The transverse-field Ising model on a heptagonal prism, at Γ = 1

With Pauli matrices on 14 sites, H = C − Γ Σ Xᵢ and C = Σ J ZᵢZⱼ over 21 bonds:
J = 2 on 1–8, 2–9, 3–10, 4–11, 5–12, 6–13, 7–14
J = 1 on 1–2, 1–7, 2–3, 3–4, 4–5, 5–6, 6–7, 8–9, 8–14, 9–10, 10–11, 11–12, 12–13, 13–14
Bound the lowest energy E₀.

Bounds are rounded outwards (lower ones down, upper ones up), and the values g(b) are rounded down before they are summed. Errors come from the printed bounds.

C is least, −24, in 14 configurations, such as {2,4,6,7,8,10,12} down, which frustrates 6–7, 13–14. So −24 − 14×1 = −38 ≤ E₀ ≤ −24. Give each site half of its bonds' energy, of size at most ½Σ|J|. Xᵢ anticommutes with that, so E₀ ≥ −14×√(1² + 2²) ≥ −31.305. That ignores frustration. Sharing out only 0.85C, and bounding the rest by C's minimum, E₀ ≥ −0.15×24 − 14×√(1² + 1.7²) ≥ −31.213.

No off-diagonal element is positive, so E₀ ≥ min Hψ/ψ over configurations, for any ψ > 0 (Barta). Take ψ = r^(C/2) with r = 0.706. If flipping site i raises C by 2bᵢ, then Hψ/ψ = Σ g(bᵢ) with g(b) = −b/2 − 0.706ᵇ, which is at least −2.249 at b = 4, −1.499 at 2, −1 at 0, −1.007 at −2, −2.026 at −4. The worst configuration at each value of C:
C | configurations | down spins of the worst | Hψ/ψ
−24 | 14 | {2,4,6,7,8,10,12} | 10g(4) + 4g(2) ≥ −28.486
−20 | 28 | {2,4,6,8,10,12} | 10g(4) + 2g(2) + 2g(−2) ≥ −27.502
−16 | 238 | {2,4,5,7,8,10} | 7g(4) + 4g(2) + 2g(0) + g(−4) ≥ −25.765
−12 | 672 | {2,4,7,8,10} | 8g(4) + 2g(2) + 2g(−2) + 2g(−4) ≥ −27.056
−8 | 1778 | {2,4,5,8,10} | 5g(4) + 4g(2) + g(0) + 2g(−2) + 2g(−4) ≥ −24.307
−4 | 3332 | {2,4,8,10} | 6g(4) + 2g(2) + 2g(−2) + 4g(−4) ≥ −26.61
0 | 4258 | {2,3,7,8} | 3g(4) + 4g(2) + g(0) + 2g(−2) + 4g(−4) ≥ −23.861
4 | 3346 | {2,7,8} | 4g(4) + 2g(2) + 2g(−2) + 6g(−4) ≥ −26.164
8 | 1736 | {2,3,8} | g(4) + 4g(2) + g(0) + 2g(−2) + 6g(−4) ≥ −23.415
12 | 742 | {2,8} | 2g(4) + 2g(2) + 2g(−2) + 8g(−4) ≥ −25.718
16 | 168 | {1,2} | 2g(2) + 2g(0) + 2g(−2) + 8g(−4) ≥ −23.22
20 | 70 | {1} | g(4) + g(0) + 2g(−2) + 10g(−4) ≥ −25.523
28 | 2 | {} | 14g(−4) ≥ −28.364
So Barta's bound is E₀ ≥ −28.486.

The eigenvector certifies −26.94353 ≤ E₀ ≤ −26.94352. It has mean X ≈ 0.39, and weight ≈ 0.61 on the 14 minima of C. Optimized Barta and Rayleigh bounds, with sizes counted after symmetry, and errors from that upper end relative to the 2.94352 that it gains below −24:
  log ψ ∝ C (1 parameter): −28.471 (52%) and −26.562 (13%)
  a weight per bond (2 parameters): −28.151 (41%) and −26.685 (8.8%)
  + ZᵢZⱼ at distance 2 (4 parameters): −27.119 (6.0%) and −26.861 (2.8%)
  + all ZᵢZⱼ (7 parameters): −27.088 (4.9%) and −26.866 (2.6%)
  + any function of each bᵢ (8 parameters): −27.040 (3.3%) and −26.917 (0.90%)
Minimizing ⟨H⟩ subject only to ⟨O†O⟩ ≥ 0 needs no enumeration. It gives −28.894 (66%; 22 moments) with O spanned by 1 and single Paulis, −28.894 (66%; 43 moments) with bond ZZ too and −28.484 (52%; 247 moments, 0.6 s) with all bond strings.

The two simple lower bounds at other fields, each retuned, with wC shared out among the sites and the rest bounded by C's minimum:
Γ | w | anticommutation ≥ | r | Barta ≥ | E₀ ≤
0.25 | 0.2 | −25.81 | 0.51 | −24.43 | −24.20
3 | 1 | −50.48 | 0.859 | −49.19 | −45.93
10 | 1 | −142.78 | 0.9521 | −142.44 | −141.06